Ising triangular-lattice fragment of seven spins with a mode that stretches three bonds

With Pauli matrices X, Y, Z, and no cut-off on the quanta, whose energy is the unit,
H = h + a†a + gV(a + a†), g = 0.6,
h = X₁ + X₂ + X₃ + X₄ + X₅ + X₆ + X₇ + 0.5(Z₁Z₂ + Z₂Z₃ + Z₂Z₄ + Z₂Z₇ + Z₃Z₄ + Z₄Z₅ + Z₄Z₇ + Z₅Z₆),
V = Z₂Z₃ + Z₄Z₇ + Z₅Z₆.
Enclose the lowest energy E.

Bounds are rounded outwards (lower ones down, upper ones up). Gaps come from the printed numbers.

h has the lowest level −7.438. With |A|² = A†A, dropping |a + gV|² leaves h − 0.36V² ≥ −8.977, where
V² = 3 + 2(Z₂Z₃Z₄Z₇ + Z₂Z₃Z₅Z₆ + Z₄Z₅Z₆Z₇).
The bound ignores the commutators
C = [h, V] = −2i(Y₂Z₃ + Z₂Y₃ + Y₄Z₇ + Z₄Y₇ + Y₅Z₆ + Z₅Y₆),
D = [V, C] = −4(X₂ + X₃ + X₄ + X₅ + X₆ + X₇),
C†C = 24 + 8(X₂X₃ + X₄X₇ + X₅X₆) + 8(Y₂Z₃Y₄Z₇ + Y₂Z₃Z₄Y₇ + Z₂Y₃Y₄Z₇ + Z₂Y₃Z₄Y₇ + Y₂Z₃Y₅Z₆ + Y₂Z₃Z₅Y₆ + Z₂Y₃Y₅Z₆ + Z₂Y₃Z₅Y₆ + Y₄Y₅Z₆Z₇ + Y₄Z₅Y₆Z₇ + Z₄Y₅Z₆Y₇ + Z₄Z₅Y₆Y₇).

Eigenstates have ⟨[H, Va]⟩ = ⟨(C − V)a − gV²⟩ = 0. Adding cg times this and its adjoint turns the square into |a + g(1 − c)V − gcC|², and leaves h − g²[(1 + c²)V² − c(1 − c)D + c²C†C]. Its lowest level, a lower bound on E for any c, is at least −8.687 at c = 0.05, −8.518 at 0.1, −8.479 at 0.15, −8.604 at 0.2 and −8.971 at 0.25 (near the best of eleven values tried, 70 ms in all). For c = 0.15 the operator is
h − 0.3681V² + 0.0459D − 0.0081C†C = −1.2987 + X₁ + 0.8164(X₂ + X₃ + X₄ + X₅ + X₆ + X₇) + 0.5(Z₁Z₂ + Z₂Z₃ + Z₂Z₄ + Z₂Z₇ + Z₃Z₄ + Z₄Z₅ + Z₄Z₇ + Z₅Z₆) − 0.0648(X₂X₃ + X₄X₇ + X₅X₆) − 0.0648(Y₂Z₃Y₄Z₇ + Y₂Z₃Z₄Y₇ + Z₂Y₃Y₄Z₇ + Z₂Y₃Z₄Y₇ + Y₂Z₃Y₅Z₆ + Y₂Z₃Z₅Y₆ + Z₂Y₃Y₅Z₆ + Z₂Y₃Z₅Y₆ + Y₄Y₅Z₆Z₇ + Y₄Z₅Y₆Z₇ + Z₄Y₅Z₆Y₇ + Z₄Z₅Y₆Y₇) − 0.7362(Z₂Z₃Z₄Z₇ + Z₂Z₃Z₅Z₆ + Z₄Z₅Z₆Z₇).

The adiabatic bound works with the coordinate q = (a + a†)/2 instead. The zero-point energy of an oscillator of frequency κ gives a†a ≥ (1 − κ²)q² − (1 − κ)/2, and what is left can be minimized at each q. The lowest level of h + 1.2qV is concave in q, so it lies above its chords, and its slope is at most 3.6 in size. At q = −2.4, −2, …, 2.4 it is at least −11.423, −10.23, −9.147, −8.239, −7.598, −7.316, −7.438, −7.928, −8.702, −9.678, −10.79, −11.993, −13.259. With κ = 0.15 the worst piece is −6.342 − 2.78q + 0.9775q² − 0.425, at q ≈ 1.422, so E ≥ −8.744. A finer and wider grid gives −8.730 at κ = 0.1, and a coherent state at q = 1.4 gives E ≤ −8.259.

Ritz gives −7.804 with 1 quantum, −8.022 with 2, −8.255 with 4 and −8.3470 with 8. From below, E ≥ x if every 128×128 pivot Fₙ = h + n − x − (n + 1)g²VFₙ₊₁⁻¹V is positive, where a completed square shows Fₙ ≥ n/2 for large n. With that and Ritz at 27 quanta, E is in [−8.3493073, −8.3493072] (0.8 s). Relative to the shift from h's level (≈ 0.911) the gaps are 69% (square), 14% (commutator) and 42% (adiabatic).

uncertified means | h | V² | D | C†C
lowest level at c = 0 | −7.07 | 5.30 | 19.36 | 32.01
at c = 0.15 | −6.64 | 6.17 | 15.98 | 37.60
Ritz state, with ⟨a†a⟩ ≈ 1.7 | −6.45 | 6.27 | 15.09 | 42.84

As g varies, with the lower bounds on the left:
g | square | commutator (c) | adiabatic (κ) | E | coherent state
0.15 | −7.515 | −7.475 (0.15) | −7.561 (0.85) | [−7.463, −7.462] | −7.448
0.3 | −7.760 | −7.599 (0.15) | −7.743 (0.65) | [−7.550, −7.549] | −7.492
0.45 | −8.217 | −7.867 (0.15) | −8.050 (0.35) | [−7.764, −7.763] | −7.652
0.6 | −8.977 | −8.479 (0.15) | −8.730 (0.1) | [−8.350, −8.349] | −8.259
0.9 | −11.933 | −11.644 (0.05) | −12.022 (0.05) | [−11.551, −11.550] | −11.529
1.2 | −17.118 | −16.970 (0.05) | −17.426 (0) | [−16.932, −16.931] | −16.922